Extended Bose–Hubbard model on the tetragonal lattice at filling 1/3

Each site of the infinite tetragonal lattice (square layers directly above one another) holds any number of bosons, n = b†b. A site has 4 in-plane bonds and 2 interlayer bonds.
H = −Σ_in-plane K_ij − ¼ Σ_interlayer K_ij + (1/3) Σ_in-plane n_i n_j + (1/12) Σ_interlayer n_i n_j + Σ u_i, with K_ij = b_i†b_j + h.c. and u = 3n(n − 1).
Bound e, the lowest energy per site at mean density ⟨n⟩ = 1/3.

Bounds and percentage ranges are rounded outwards (lower ends down, upper ends up). Gaps and other percentages come from the printed numbers.

Anderson's bound writes H as a sum of overlapping cluster Hamiltonians h, each at least its lowest level. A chemical potential handles the density: replacing u by v = u + 4.5n shifts e by 1.5. Each h conserves N = Σ n, so small N can be diagonalized (levels at or near the minimum are rounded down, to certified floors). For the tail of large N, h is bounded by a sum of one-site floors, since ±K_ij ≤ n_i + n_j, and n_i n_j ≥ 0.
An in-plane bond has h = −K₁₂ + (1/3)n₁n₂ + (2/9)(v₁ + v₂). On |1, 1⟩, |2, 0⟩ (symmetrized) it is [7/3, −2; −2, 10/3]. For N = 0…2 the lowest levels are 0, −0.0001, 0.772. For whole n the floor is (2/3)n² − (2/3)n ≥ 0 on each end, so h ≥ 0 for all N.
An interlayer bond has 1/4 times the h of an in-plane bond.
So e ≥ −1.5 + 2 × (−0.0001) − 0.0001 ≥ −1.501.

For the star of bonds around a site, let h be 0.55u + 1.59n at the centre, plus the mean of 0.39u + 1.29n − 2K + (2/3)n n_centre over its 4 in-plane neighbours, plus the mean of 0.06u + 0.1n − 0.25K + (1/12)n n_centre over its 2 interlayer neighbours. For N = 0…5 the lowest levels are 0, −0.252, −0.3281, −0.328, −0.276, −0.163, and none is below 0.012 from there to N = 12. For whole n the floor is 1.65n² − 2.31n ≥ 0.3n − 0.96 on the centre, 0.2925n² − 0.47n ≥ 0.3n − 0.4775 on each of 4 tips and 0.09n² − 0.165n ≥ 0.3n − 0.585 on each of 2 tips, so h ≥ 0.3N − 4.04, which is at least −0.14 from N = 13 on. The stars add up to H with u replaced by u + 2.98n, so e ≥ −149/150 − 0.3281 ≥ −1.322.

Trial states bound e from above. The best Gutzwiller product of one-site states that was found has probabilities P(0), P(1), … ≈ 0.688, 0.290, 0.021, 0.001, <0.001, … with |⟨b⟩| = 0.56. From its unrounded amplitudes, on-site energy 0.1333, neighbours' interaction 0.0833 and hopping −1.4234 give e ≤ −1.206. Products of clusters of 2 sites, holding 1/4 of the in-plane bonds, give −1.212. Those of 4 sites, holding 1/2 of the in-plane bonds, give −1.219.

In the table, a cluster's bonds first have equal weights within a class, each with its share of its ends. Then each u, n, K_ij and n_i n_j gets its own weight. The chemical potential is optimized for every entry. Sectors up to the listed N are certified one by one, on symmetric states, which hold the lowest level by Perron–Frobenius. A double star is a bond and every bond that touches it. An asterisk means that the tail's floor is reached, so a higher N could do better. Gaps from the reweighted bounds to −1.219 are relative to T = 1.42, the size of the hopping energy in the cluster product.
clusters | sites | N ≤ | states in the largest sector | e ≥ (equal) | e ≥ (reweighted) | gap | seconds
bonds | 2, 2 | 24 | 13 | −1.501 | −1.501 | 20% | 0.2
4-rings | 4, 4 | 5 | 14 | −1.394 | −1.382 | 11% | 0.1
stars | 7 | 12 | 1197 | −1.332 | −1.322 | 7.3% | 1
double stars | 12, 12 | 15 | 152481 | −1.409* | −1.299* | 5.6% | 160

For the double stars, leaving the weights of n, of u or of the bonds unoptimized gives −1.305, −1.359 or −1.311. With all weights free, also making equivalent sites agree on every P(n) up to n = 4 gives −1.298. Thus −1.298 ≤ e ≤ −1.219, and the Gutzwiller bound is too high by 0.91% to 6.5% of T.

With the hopping scaled by s, using reweighted stars:
s | e ≥ | Gutzwiller e ≤ | its largest |⟨b⟩|
1/4 | −0.267 | −0.194 | 0.52
1/2 | −0.608 | −0.514 | 0.54
3/4 | −0.961 | −0.854 | 0.56
5/4 | −1.686 | −1.565 | 0.57
3/2 | −2.054 | −1.927 | 0.57
2 | −2.792 | −2.660 | 0.57
As e is concave in s, the true hopping energy at s = 1 is at least (−2.792 + 1.219)/1 = −1.573 and at most (−1.219 + 0.267)/0.75 < −1.269.